The Neumann gap of a polyomino of 25 squares

· · · · A · ·
· · B C D E ·
· · F G H I ·
J · K L M N O
P Q R S T U ·
· V W · X Y ·

With ∂ψ/∂n = 0 on the boundary of these 25 unit squares, the continuum −∇² has λ₁ = 0. Bound λ₂. Refine the bounds with high-order elements.

Bounds are rounded outwards (lower ones down, upper ones up). Widths come from the printed bounds.

Let m be the mean of ψ on a square. Over adjacent pairs, Σ(m − m′)² ≤ ∫|∇ψ|², and the variance within the squares is at most ∫|∇ψ|²/π². Adding the variances between and within them gives 1/λ₂ ≤ 1/a + 1/π², where a is the gap of the squares' graph Laplacian.

Dropping BF, DH, EI, FK, HM, IN, RS, ST, TU, VW and XY leaves a tree. Join every pair of squares by its path. By Cauchy–Schwarz, 25/a is at most the largest total length of the paths through one link.

link | smaller side | sizes | each side's summed distances to it | total length
GL | ABCDEFGHI | 9, 16 | 15, 41 | 9×16 + 16×15 + 9×41 = 753
KL | JKPQRVW | 7, 18 | 15, 43 | 7×18 + 18×15 + 7×43 = 697
LM | MNOTUXY | 7, 18 | 11, 47 | 7×18 + 18×11 + 7×47 = 653
KR | JPQRVW | 6, 19 | 9, 61 | 6×19 + 19×9 + 6×61 = 651
CG | ABCDE | 5, 20 | 6, 61 | 5×20 + 20×6 + 5×61 = 525
QR | JPQV | 4, 21 | 4, 81 | 4×21 + 21×4 + 4×81 = 492
MN | NOUY | 4, 21 | 4, 68 | 4×21 + 21×4 + 4×68 = 440
CD | ADE | 3, 22 | 2, 82 | 3×22 + 22×2 + 3×82 = 356
PQ | JP | 2, 23 | 1, 103 | 2×23 + 23×1 + 2×103 = 275
NU | UY | 2, 23 | 1, 90 | 2×23 + 23×1 + 2×90 = 249
MT | TX | 2, 23 | 1, 73 | 2×23 + 23×1 + 2×73 = 215
GH | HI | 2, 23 | 1, 69 | 2×23 + 23×1 + 2×69 = 207
JP | J | 1, 24 | 0, 126 | 24 + 126 = 150
UY | Y | 1, 24 | 0, 113 | 24 + 113 = 137
AD | A | 1, 24 | 0, 105 | 24 + 105 = 129
DE | E | 1, 24 | 0, 105 | 24 + 105 = 129
QV | V | 1, 24 | 0, 105 | 24 + 105 = 129
TX | X | 1, 24 | 0, 96 | 24 + 96 = 120
HI | I | 1, 24 | 0, 92 | 24 + 92 = 116
NO | O | 1, 24 | 0, 92 | 24 + 92 = 116
RW | W | 1, 24 | 0, 88 | 24 + 88 = 112
BC | B | 1, 24 | 0, 86 | 24 + 86 = 110
FG | F | 1, 24 | 0, 71 | 24 + 71 = 95
LS | S | 1, 24 | 0, 64 | 24 + 64 = 88

So a ≥ 25/753 and λ₂ ≥ 0.0330. The full Laplacian has the diagonal (1, 2, 3, 4, 2, 3, 4, 4, 3, 1, 3, 4, 4, 4, 1, 2, 3, 4, 3, 4, 3, 2, 2, 2, 2). With 0.139 taken off it, the pivots are 0.861, 1.86, 2.32, 2.27, 1.42, 2.17, 2.56, 2.59, 1.38, 0.861, 2.15, 2.40, 2.29, 1.86, 0.322, 0.700, 1.43, 1.95, −0.141, 54.4, 4.67, 1.06, 0.406, 1.44, 0.023. Only S's is negative, so a > 0.139 and λ₂ ≥ 0.137. From above, try a bilinear ψ with these corner values:

 ·  ·  ·  · −8 −8  ·  ·
 ·  · −5 −5 −7 −8 −8  ·
 ·  · −3 −4 −6 −7 −8  ·
22 22  0 −1 −4 −6 −7 −8
21 19  8  2 −2 −5 −7 −8
20 16 12  7 −2 −5 −6  ·
 · 14 13 12 −5 −5 −5  ·

Summed from A to Y, ∫|∇ψ|² = (4 + 16 + 30 + 12 + 4 + 60 + 76 + 28 + 12 + 34 + 280 + 112 + 52 + 16 + 6 + 82 + 388 + 304 + 316 + 54 + 16 + 48 + 124 + 36 + 4)/6 = 1057/3, ∫ψ² = (2164 + 658 + 1104 + 1770 + 2164 + 174 + 544 + 1204 + 1770 + 15892 + 316 + 112 + 676 + 1414 + 2028 + 13036 + 6988 + 2044 + 208 + 468 + 1198 + 6828 + 4414 + 666 + 994)/36 = 34417/18 and ∫ψ = 1/2. Without its mean, ψ gives λ₂ ≤ 0.185. On triangles of diameter h, Crouzeix–Raviart elements with Liu's correction, and conforming linear ones, give these lower and upper bounds:

h | edges | lower | upper | width/upper | time
1 | 165 | 0.148 | 0.187 | 21% | 20 ms
1/2 | 630 | 0.159 | 0.175 | 9.1% | 30 ms
1/4 | 2460 | 0.1639 | 0.1700 | 3.6% | 70 ms
1/8 | 9720 | 0.1657 | 0.1682 | 1.5% | 0.6 s (also bounding λ₃ to λ₆)

The finest mesh also proves λ₃ ≥ ρ = 0.376. For a normalized trial state u of energy Λ < ρ and a field σ with div σ = −Λu and σ·n = 0 on the walls, let η² = ∫|σ − ∇u|². Lehmann–Goerisch gives 1/λ₂ ≤ 1/Λ + ρη²/(Λ²(ρ − Λ)).

degree | triangles | η² | lower | upper Λ | width/upper | time
2 | 100 | 0.0046 | 0.1621 | 0.1702 | 4.8% | 30 ms
3 | 316, graded | 5.9×10⁻⁵ | 0.16687 | 0.16698 | 0.066% | 60 ms
4 | 532, graded | 1.62×10⁻⁶ | 0.1669353 | 0.1669383 | 0.0018% | 0.2 s